The three lowest Pᵉ levels of three bosons on a centre of charge 6, by Lehmann's method

Three identical spinless bosons of unit mass and charge −1 move around a fixed charge Z = 6. In the continuum and in atomic units, H = Σᵢ(pᵢ²/2 − 6/rᵢ) + Σᵢ<ⱼ 1/rᵢⱼ. The sector Pᵉ has L = 1 and even parity, with multiplets at E₁ ≤ E₂ ≤ …. Enclose E₁, E₂ and E₃.

Bounds and ranges are rounded outwards (lower ends down, upper ends up), with c and η rounded up. Gaps and the last table's ranges come from the printed numbers.

For a large nuclear charge Z, first-order perturbation theory gives:
order as Z → ∞ | configuration | energy | at Z = 6
1 | 1s2p3p | −(49/72)Z² + 0.4544Z | −21.77
2 | 1s2p4p | −(21/32)Z² + 0.3744Z | −21.38
3 | 1s2p5p | −(129/200)Z² + 0.3347Z | −21.21
4 | 1s2p6p | −(23/36)Z² + 0.3125Z | −21.13

Lehmann's method needs a proved count of the Pᵉ levels below some ρ. Bazley's inequality 1/r₁₂ ≥ P(P r₁₂ P)⁻¹P gives solvable Hamiltonians below H, where P projects on pairs from a set of hydrogenic and compact Slater-type orbitals. All omitted orbitals of each l are lowered to the first of them (marked ≥) and feel no repulsion, so the lowest state that uses one is infinitely degenerate, and caps every bound.
orbitals | states | cap (core + omitted orbitals) | E₁ ≥ | E₂ ≥ | E₃ ≥ | E₄ ≥
no repulsion | – | – | −24.5 | −23.625 | −23.22 | −23
1s, 2p–6p | 10 | 1s + ≥3d, ≥3d at −22.000 | −22.310 | −22.000 | −22.000 | −22.000
1s, 2p–8p, 3d | 70 | P° + ≥9p at −21.478 | −22.303 | −21.818 | −21.606 | −21.495
1s, 2p–8p, 3d + 2 compact | 120 | P° + ≥9p at −21.399 | −22.205 | −21.731 | −21.524 | −21.414
1s, 2p–8p, 3d + 5 compact | 275 | P° + ≥9p at −21.349 | −22.135 | −21.674 | −21.470 | −21.362
1s, 2p–8p, 3d + 14 compact | 1076 | P° + ≥9p at −21.333 | −22.112 | −21.654 | −21.452 | −21.345
1s, 2p–8p, 3d–4d + 25 compact | 3694 | P° + ≥9p at −21.327 | −22.104 | −21.646 | −21.445 | −21.338

From above, 500 Gaussians exp(−Σ aᵢⱼ rᵢ·rⱼ) times one component of u × v, with u and v linear in the rᵢ, projected on Pᵉ, give E₁ ≤ −22.090440, E₂ ≤ −21.633357 and E₃ ≤ −21.43272. E₁ and E₂ are at least 0.44 apart; E₂ and E₃ are at least 0.18 apart; E₃ and E₄ are at least 0.094 apart. So exactly three levels lie below ρ = −21.338.

If (H − x)(H − ρ)/(H + c) is negative on a j-dimensional trial space, with H + c > 0, at least j levels lie between x and ρ. For normalized Ritz vectors ψᵢ with values Uᵢ, the inverse is needed only on Rᵢ = (H − Uᵢ)ψᵢ, and only from above (Goerisch). Split H into kinetic and potential energy, T + V. In this sector H ≥ −22.104, so a dilation gives 0.84T + V ≥ −22.104/0.84. Hence H + c ≥ 0.16(T + 4) for c = 26.96 ≥ 0.16 × 4 + 22.104/0.84. Heat kernels then give a matrix η ≥ ⟨Rᵢ,(T + 4)⁻¹Rⱼ⟩. As (ρ + c)/0.16 ≤ 35.2, level i loses about 35.2ηᵢᵢ/(ρ − Uᵢ) while that is well below the spacings. Otherwise a higher vector's loss can drag down the levels beneath it. The proved bounds solve the whole 3×3 problem, in ball arithmetic.
20 Gaussians (2.0 s):
  U₁ = −22.045, ‖R₁‖² = 95.3, η₁₁ = 0.0367, proved E₁ ≥ −26.46
  U₂ = −21.577, ‖R₂‖² = 122, η₂₂ = 0.0446, proved E₂ ≥ −24.50
  U₃ = −21.3706, ‖R₃‖² = 166, η₃₃ = 0.0518, proved E₃ ≥ −23.37
60 Gaussians (5.6 s):
  U₁ = −22.0882, ‖R₁‖² = 44.7, η₁₁ = 0.00180, proved E₁ ≥ −22.1789
  U₂ = −21.631, ‖R₂‖² = 45.5, η₂₂ = 0.00161, proved E₂ ≥ −21.969
  U₃ = −21.4305, ‖R₃‖² = 45.6, η₃₃ = 0.00156, proved E₃ ≥ −21.803
200 Gaussians (31 s):
  U₁ = −22.09040, ‖R₁‖² = 8.94, loss ≈ 35.2 × 4.57×10⁻⁵/0.752 = 0.0021, proved E₁ ≥ −22.09254
  U₂ = −21.63331, ‖R₂‖² = 8.86, loss ≈ 35.2 × 5.14×10⁻⁵/0.295 = 0.0061, proved E₂ ≥ −21.63946
  U₃ = −21.4326, ‖R₃‖² = 8.63, loss ≈ 35.2 × 5.80×10⁻⁵/0.0946 = 0.022, proved E₃ ≥ −21.4541
500 Gaussians (220 s):
  U₁ = −22.090440, ‖R₁‖² = 2.53, loss ≈ 35.2 × 3.52×10⁻⁶/0.752 = 1.6×10⁻⁴, proved E₁ ≥ −22.090605
  U₂ = −21.633357, ‖R₂‖² = 2.62, loss ≈ 35.2 × 4.89×10⁻⁶/0.295 = 5.8×10⁻⁴, proved E₂ ≥ −21.633940
  U₃ = −21.43272, ‖R₃‖² = 2.63, loss ≈ 35.2 × 4.71×10⁻⁶/0.0947 = 0.0018, proved E₃ ≥ −21.43447

Lower bounds with 500 Gaussians, and gaps relative to binding energies of about 0.997, 0.540 and 0.339:
method | E₁ | E₂ | E₃
comparison Hamiltonian | −22.104 (1.4%) | −21.646 (2.3%) | −21.445 (3.6%)
Lehmann without the weight 1/(H + c) | −49.2 (2700%) | −30.52 (1600%) | −25.45 (1200%)
one vector, ρ = the next comparison level | −22.090701 (0.026%) | −21.634251 (0.17%) | −21.43447 (0.52%)
one vector, ρ = the bound just proved for the level above | −22.090695 (0.026%) | −21.634205 (0.16%) | −21.43447 (0.52%)
all three vectors together | −22.090605 (0.017%) | −21.633940 (0.11%) | −21.43447 (0.52%)
For E₁, moving ρ from −21.646 to −21.338 by including the higher vectors narrows the gap by a factor of 1.6.

A core with L = 0 and even parity can't couple with a free boson to Pᵉ. The Pᵉ continuum starts at the lowest P° level of two bosons, which a separate calculation puts in [−21.09336, −21.09333]. The best enclosures follow, with each binding energy also written as 8/ν². The last two columns are the trial states', and uncertified.
i | Eᵢ | Eᵢ − E₁ | binding | ν | ⟨Σrᵢ⟩ | repulsion
1 | [−22.090605, −22.090440] | 0 | [0.99708, 0.99728] | [2.83228, 2.83257] | 4.09 | 2.098
2 | [−21.633940, −21.633357] | [0.45650, 0.45725] | [0.53999, 0.54061] | [3.8468, 3.8491] | 6.61 | 1.742
3 | [−21.43447, −21.43272] | [0.6559, 0.6579] | [0.3393, 0.3412] | [4.842, 4.856] | 9.89 | 1.571